Bazley against Temple for masses 3/2, 1 and 5 and charges −1, −1 and 6

In the 3D continuum (ħ = 1), three particles with masses 3/2, 1 and 5 and charges −1, −1 and 6 have
H = p₁²/3 + p₂²/2 + p₃²/10 + 1/r₁₂ − 6/r₁₃ − 6/r₂₃.
E is the bottom of the spectrum at zero total momentum.

Final and intermediate bounds are rounded outwards (lower ones down, upper ones up), with the masses around a fixed centre rounded up. Gaps come from the printed bounds.

1. Bazley's projection. Since p₃² = (p₁ + p₂)² = p₁²/4 − p₂²/3 + (4/3)((3/4)p₁ + p₂)², the kinetic energy is at least that of masses 1.40 and 1.08 around a fixed centre. Without 1/r₁₂ the ground state is exp(−8.4r₁₃ − 6.48r₂₃), at −25.2 − 19.44 = −44.64, and the next level is 14.58 higher. That alone gives E ≥ −44.64. The bare ground state has ⟨r₁₂⟩ = 3/16.8 + 3/12.96 − (3·8.4² + 7·8.4·6.48 + 3·6.48²)/(2·14.88³) ≤ 0.3010, so by Cauchy–Schwarz 1/r₁₂ is at least 1/0.3010 times its projector. That lifts this one state and leaves the next level where it is.
E ≥ −44.64 + min(1/0.3010, 14.58) ≥ −41.318. It also shows that H's second level is at least −30.06.

2. Unscreened exponents. For ψ = exp(−6.92r₁₃ − 5r₂₃),
Hψ/ψ = −670327/18750 − 1/(375r₁₃) + 1/r₁₂ − 6.92·cos θ, with θ the angle at 3.
1/r₁₃ has mean and standard deviation 6.92, and 1/r₂₃ has 5; cos θ has mean 0 and variance 1/3. These are independent. Particle 2's cloud has the potential 1/r − (5 + 1/r)e^(−10r), and ⟨1/r₁₂²⟩ = ∫k dk/((1 + k²/191.5456)(1 + k²/100))².
⟨1/r₁₂⟩ = 6.92·5·(6.92² + 3·6.92·5 + 5²)/11.92³ ≈ 3.609528
⟨1/r₁₂²⟩ = 2·34.6²·72.8864/22.8864² − 8·34.6⁴·ln(6.92/5)/22.8864³ ≈ 22.35118, so Var(1/r₁₂) ≈ 9.3225
⟨1/(r₁₂r₁₃)⟩ = 6.92²·5·16.92/11.92² ≈ 28.51215, so their covariance is about 3.5342
⟨1/(r₁₂r₂₃)⟩ = 5²·6.92·18.84/11.92² ≈ 22.93900, so their covariance is about 4.8914
⟨cos θ/r₁₂⟩ = 34.6²/11.92³ ≈ 0.70684
H's mean is −670327/18750 − (1/375)·6.92 + 3.609528, between −32.160 and −32.159, so E ≤ −32.159. Its variance, about ((1/375)·6.92)² + 6.92²/3 + 9.3225 − (2/375)·3.5342 − 13.84·0.70684, is at most 15.49.
Temple's inequality, mean − variance/(second level − mean), gives E ≥ −32.160 − 15.49/(32.159 − 30.06) ≥ −39.540.

3. Screened exponents. For ψ = exp(−6.7r₁₃ − 4.6r₂₃),
Hψ/ψ = −19289/600 − 29/(150r₁₃) − 0.48/r₂₃ + 1/r₁₂ − 6.164·cos θ.
1/r₁₃ has mean and standard deviation 6.7, and 1/r₂₃ has 4.6.
⟨1/r₁₂⟩ = 6.7·4.6·(6.7² + 3·6.7·4.6 + 4.6²)/11.3³ ≈ 3.38574
⟨1/r₁₂²⟩ = 2·30.82²·66.05/23.73² − 8·30.82⁴·ln(6.7/4.6)/23.73³ ≈ 19.6993, so Var(1/r₁₂) ≈ 8.2361
⟨1/(r₁₂r₁₃)⟩ = 6.7²·4.6·15.9/11.3² ≈ 25.7127, so their covariance is about 3.0282
⟨1/(r₁₂r₂₃)⟩ = 4.6²·6.7·18/11.3² ≈ 19.9851, so their covariance is about 4.4107
⟨cos θ/r₁₂⟩ = 30.82²/11.3³ ≈ 0.65831
H's mean is −19289/600 − (29/150)·6.7 − 0.48·4.6 + 3.38574, between −32.266 and −32.265, so E ≤ −32.265. Its variance, about ((29/150)·6.7)² + (0.48·4.6)² + 6.164²/3 + 8.2361 − (29/75)·3.0282 − 0.96·4.4107 − 12.328·0.65831, is at most 13.94.
Temple's inequality gives E ≥ −32.266 − 13.94/(32.265 − 30.06) ≥ −38.588.

4. Retuned exponents, aimed at Temple's bound. For ψ = exp(−6.8r₁₃ − 4.75r₂₃),
Hψ/ψ = −201449/6000 − 8/(75r₁₃) − 0.3/r₂₃ + 1/r₁₂ − 6.46·cos θ.
1/r₁₃ has mean and standard deviation 6.8, and 1/r₂₃ has 4.75.
⟨1/r₁₂⟩ = 6.8·4.75·(6.8² + 3·6.8·4.75 + 4.75²)/11.55³ ≈ 3.473647
⟨1/r₁₂²⟩ = 2·32.3²·68.8025/23.6775² − 8·32.3⁴·ln(6.8/4.75)/23.6775³ ≈ 20.72299, so Var(1/r₁₂) ≈ 8.6568
⟨1/(r₁₂r₁₃)⟩ = 6.8²·4.75·16.3/11.55² ≈ 26.83707, so their covariance is about 3.2163
⟨1/(r₁₂r₂₃)⟩ = 4.75²·6.8·18.35/11.55² ≈ 21.10417, so their covariance is about 4.6043
⟨cos θ/r₁₂⟩ = 32.3²/11.55³ ≈ 0.67711
H's mean is −201449/6000 − (8/75)·6.8 − 0.3·4.75 + 3.473647, between −32.252 and −32.251, so E ≤ −32.251. Its variance, about ((8/75)·6.8)² + (0.3·4.75)² + 6.46²/3 + 8.6568 − (16/75)·3.2163 − 0.6·4.6043 − 12.92·0.67711, is at most 12.93.
Temple's inequality gives E ≥ −32.252 − 12.93/(32.251 − 30.06) ≥ −38.154.

Result: −38.154 ≤ E ≤ −32.265. Relative to the trial state's total binding, 32.265, the gaps are 38.4% (no repulsion), 28.1% (Bazley), 22.5% (Temple, unscreened exponents), 19.6% (Temple, screened exponents) and 18.3% (Temple, retuned exponents). A large basis gives −32.423 (uncertified), 5.731 above the lower bound and 0.158 below the upper. By Eckart's inequality, the ground state's weight in exp(−6.7r₁₃ − 4.6r₂₃) is at least (32.265 − 30.06)/(38.154 − 30.06) ≥ 0.27.

Second case. Three particles with masses 3/2, 1 and 5 and charges −3/4, −1 and 6 have
H = p₁²/3 + p₂²/2 + p₃²/10 + 3/(4r₁₂) − 9/(2r₁₃) − 6/r₂₃.

1. Bazley's projection. Since p₃² = (p₁ + p₂)² = p₁²/10 − p₂²/9 + (10/9)(0.9p₁ + p₂)², the kinetic energy is at least that of masses 1.46 and 1.03 around a fixed centre. Without 3/(4r₁₂) the ground state is exp(−6.57r₁₃ − 6.18r₂₃), at −14.7825 − 18.54 = −33.3225, and the next level is 11.086875 higher. That alone gives E ≥ −33.323. The bare ground state has ⟨r₁₂⟩ = 3/13.14 + 3/12.36 − (3·6.57² + 7·6.57·6.18 + 3·6.18²)/(2·(51/4)³) ≤ 0.3436, so by Cauchy–Schwarz 3/(4r₁₂) is at least (3/4)/0.3436 times its projector.
E ≥ −33.3225 + min((3/4)/0.3436, 11.086875) ≥ −31.140. It also shows that H's second level is at least −22.236.

2. Unscreened exponents. For ψ = exp(−5.19r₁₃ − 5r₂₃),
Hψ/ψ = −26.67231 − 0.002/r₁₃ + 3/(4r₁₂) − 5.19·cos θ, with θ the angle at 3.
1/r₁₃ has mean and standard deviation 5.19, and 1/r₂₃ has 5; cos θ has mean 0 and variance 1/3. These are independent. Particle 2's cloud has the potential 1/r − (5 + 1/r)e^(−10r), and ⟨1/r₁₂²⟩ = ∫k dk/((1 + k²/107.7444)(1 + k²/100))².
⟨1/r₁₂⟩ = 5.19·5·(5.19² + 3·5.19·5 + 5²)/10.19³ ≈ 3.18305
⟨1/r₁₂²⟩ = 2·25.95²·51.9361/1.9361² − 8·25.95⁴·ln(5.19/5)/1.9361³ ≈ 17.2928, so Var(1/r₁₂) ≈ 7.1610
⟨1/(r₁₂r₁₃)⟩ = 5.19²·5·15.19/10.19² ≈ 19.7022, so their covariance is about 3.1822
⟨1/(r₁₂r₂₃)⟩ = 5²·5.19·15.38/10.19² ≈ 19.2183, so their covariance is about 3.3031
⟨cos θ/r₁₂⟩ = 25.95²/10.19³ ≈ 0.63643
H's mean is −26.67231 − 0.002·5.19 + (3/4)·3.18305, between −24.296 and −24.295, so E ≤ −24.295. Its variance, about (0.002·5.19)² + 5.19²/3 + (9/16)·7.1610 − 0.003·3.1822 − 7.785·0.63643, is at most 8.043.
Temple's inequality, mean − variance/(second level − mean), gives E ≥ −24.296 − 8.043/(24.295 − 22.236) ≥ −28.203.

3. Screened exponents. For ψ = exp(−5r₁₃ − 4.8r₂₃),
Hψ/ψ = −18493/750 − 1/(6r₁₃) − 0.24/r₂₃ + 3/(4r₁₂) − 4.8·cos θ.
1/r₁₃ has mean and standard deviation 5, and 1/r₂₃ has 4.8.
⟨1/r₁₂⟩ = 5·4.8·(5² + 3·5·4.8 + 4.8²)/9.8³ ≈ 3.06097
⟨1/r₁₂²⟩ = 2·24²·48.04/1.96² − 8·24⁴·ln(5/4.8)/1.96³ ≈ 15.9920, so Var(1/r₁₂) ≈ 6.6225
⟨1/(r₁₂r₁₃)⟩ = 5²·4.8·14.6/9.8² ≈ 18.2424, so their covariance is about 2.9376
⟨1/(r₁₂r₂₃)⟩ = 4.8²·5·14.8/9.8² ≈ 17.7526, so their covariance is about 3.0599
⟨cos θ/r₁₂⟩ = 24²/9.8³ ≈ 0.61199
H's mean is −18493/750 − (1/6)·5 − 0.24·4.8 + (3/4)·3.06097, between −24.347 and −24.346, so E ≤ −24.346. Its variance, about ((1/6)·5)² + (0.24·4.8)² + 4.8²/3 + (9/16)·6.6225 − 0.25·2.9376 − 0.36·3.0599 − 7.2·0.61199, is at most 7.185.
Temple's inequality gives E ≥ −24.347 − 7.185/(24.346 − 22.236) ≥ −27.753.

Result: −27.753 ≤ E ≤ −24.346. Relative to the trial state's total binding, 24.346, the gaps are 36.9% (no repulsion), 27.9% (Bazley), 15.8% (Temple, unscreened exponents) and 14.0% (Temple, screened exponents). A large basis gives −24.472 (uncertified). By Eckart's inequality, the ground state's weight in exp(−5r₁₃ − 4.8r₂₃) is at least (24.346 − 22.236)/(27.753 − 22.236) ≥ 0.38.

Third case. Three particles with masses 3/2, 1 and 5 and charges −1, −1 and 10 have
H = p₁²/3 + p₂²/2 + p₃²/10 + 1/r₁₂ − 10/r₁₃ − 10/r₂₃.

1. Bazley's projection. Since p₃² = (p₁ + p₂)² = p₁²/4 − p₂²/3 + (4/3)((3/4)p₁ + p₂)², the kinetic energy is at least that of masses 1.40 and 1.08 around a fixed centre. Without 1/r₁₂ the ground state is exp(−14r₁₃ − 10.8r₂₃), at −70 − 54 = −124, and the next level is 81/2 higher. That alone gives E ≥ −124. The bare ground state has ⟨r₁₂⟩ = 3/28 + 3/21.6 − (3·14² + 7·14·10.8 + 3·10.8²)/(2·24.8³) ≤ 0.1806, so by Cauchy–Schwarz 1/r₁₂ is at least 1/0.1806 times its projector.
E ≥ −124 + min(1/0.1806, 81/2) ≥ −118.463. It also shows that H's second level is at least −83.5.

2. Unscreened exponents. For ψ = exp(−11.5r₁₃ − 8.33r₂₃),
Hψ/ψ = −14841251/150000 − 1/(30r₁₃) − 0.004/r₂₃ + 1/r₁₂ − 19.159·cos θ, with θ the angle at 3.
1/r₁₃ has mean and standard deviation 11.5, and 1/r₂₃ has 8.33; cos θ has mean 0 and variance 1/3. These are independent. Particle 2's cloud has the potential 1/r − (8.33 + 1/r)e^(−16.66r), and ⟨1/r₁₂²⟩ = ∫k dk/((1 + k²/529)(1 + k²/277.5556))².
⟨1/r₁₂⟩ = 11.5·8.33·(11.5² + 3·11.5·8.33 + 8.33²)/19.83³ ≈ 6.00765
⟨1/r₁₂²⟩ = 2·95.795²·201.6389/62.8611² − 8·95.795⁴·ln(11.5/8.33)/62.8611³ ≈ 61.9121, so Var(1/r₁₂) ≈ 25.820
⟨1/(r₁₂r₁₃)⟩ = 11.5²·8.33·28.16/19.83² ≈ 78.8911, so their covariance is about 9.8031
⟨1/(r₁₂r₂₃)⟩ = 8.33²·11.5·31.33/19.83² ≈ 63.5774, so their covariance is about 13.534
⟨cos θ/r₁₂⟩ = 95.795²/19.83³ ≈ 1.1768
H's mean is −14841251/150000 − (1/30)·11.5 − 0.004·8.33 + 6.00765, between −93.351 and −93.350, so E ≤ −93.350. Its variance, about ((1/30)·11.5)² + (0.004·8.33)² + 19.159²/3 + 25.820 − (1/15)·9.8031 − 0.008·13.534 − 38.318·1.1768, is at most 102.5.
Temple's inequality, mean − variance/(second level − mean), gives E ≥ −93.351 − 102.5/(93.350 − 83.5) ≥ −103.758.

3. Screened exponents. For ψ = exp(−11.3r₁₃ − 8r₂₃),
Hψ/ψ = −281197/3000 − 31/(150r₁₃) − 0.4/r₂₃ + 1/r₁₂ − 18.08·cos θ.
1/r₁₃ has mean and standard deviation 11.3, and 1/r₂₃ has 8.
⟨1/r₁₂⟩ = 11.3·8·(11.3² + 3·11.3·8 + 8²)/19.3³ ≈ 5.82069
⟨1/r₁₂²⟩ = 2·90.4²·191.69/63.69² − 8·90.4⁴·ln(11.3/8)/63.69³ ≈ 58.1612, so Var(1/r₁₂) ≈ 24.281
⟨1/(r₁₂r₁₃)⟩ = 11.3²·8·27.3/19.3² ≈ 74.8678, so their covariance is about 9.0940
⟨1/(r₁₂r₂₃)⟩ = 8²·11.3·30.6/19.3² ≈ 59.4108, so their covariance is about 12.845
⟨cos θ/r₁₂⟩ = 90.4²/19.3³ ≈ 1.1367
H's mean is −281197/3000 − (31/150)·11.3 − 0.4·8 + 5.82069, between −93.447 and −93.446, so E ≤ −93.446. Its variance, about ((31/150)·11.3)² + (0.4·8)² + 18.08²/3 + 24.281 − (31/75)·9.0940 − 0.8·12.845 − 36.16·1.1367, is at most 93.80.
Temple's inequality gives E ≥ −93.447 − 93.80/(93.446 − 83.5) ≥ −102.878.

Result: −102.878 ≤ E ≤ −93.446. Relative to the trial state's total binding, 93.446, the gaps are 32.7% (no repulsion), 26.8% (Bazley), 11.0% (Temple, unscreened exponents) and 10.1% (Temple, screened exponents). A large basis gives −93.972 (uncertified). By Eckart's inequality, the ground state's weight in exp(−11.3r₁₃ − 8r₂₃) is at least (93.446 − 83.5)/(102.878 − 83.5) ≥ 0.51.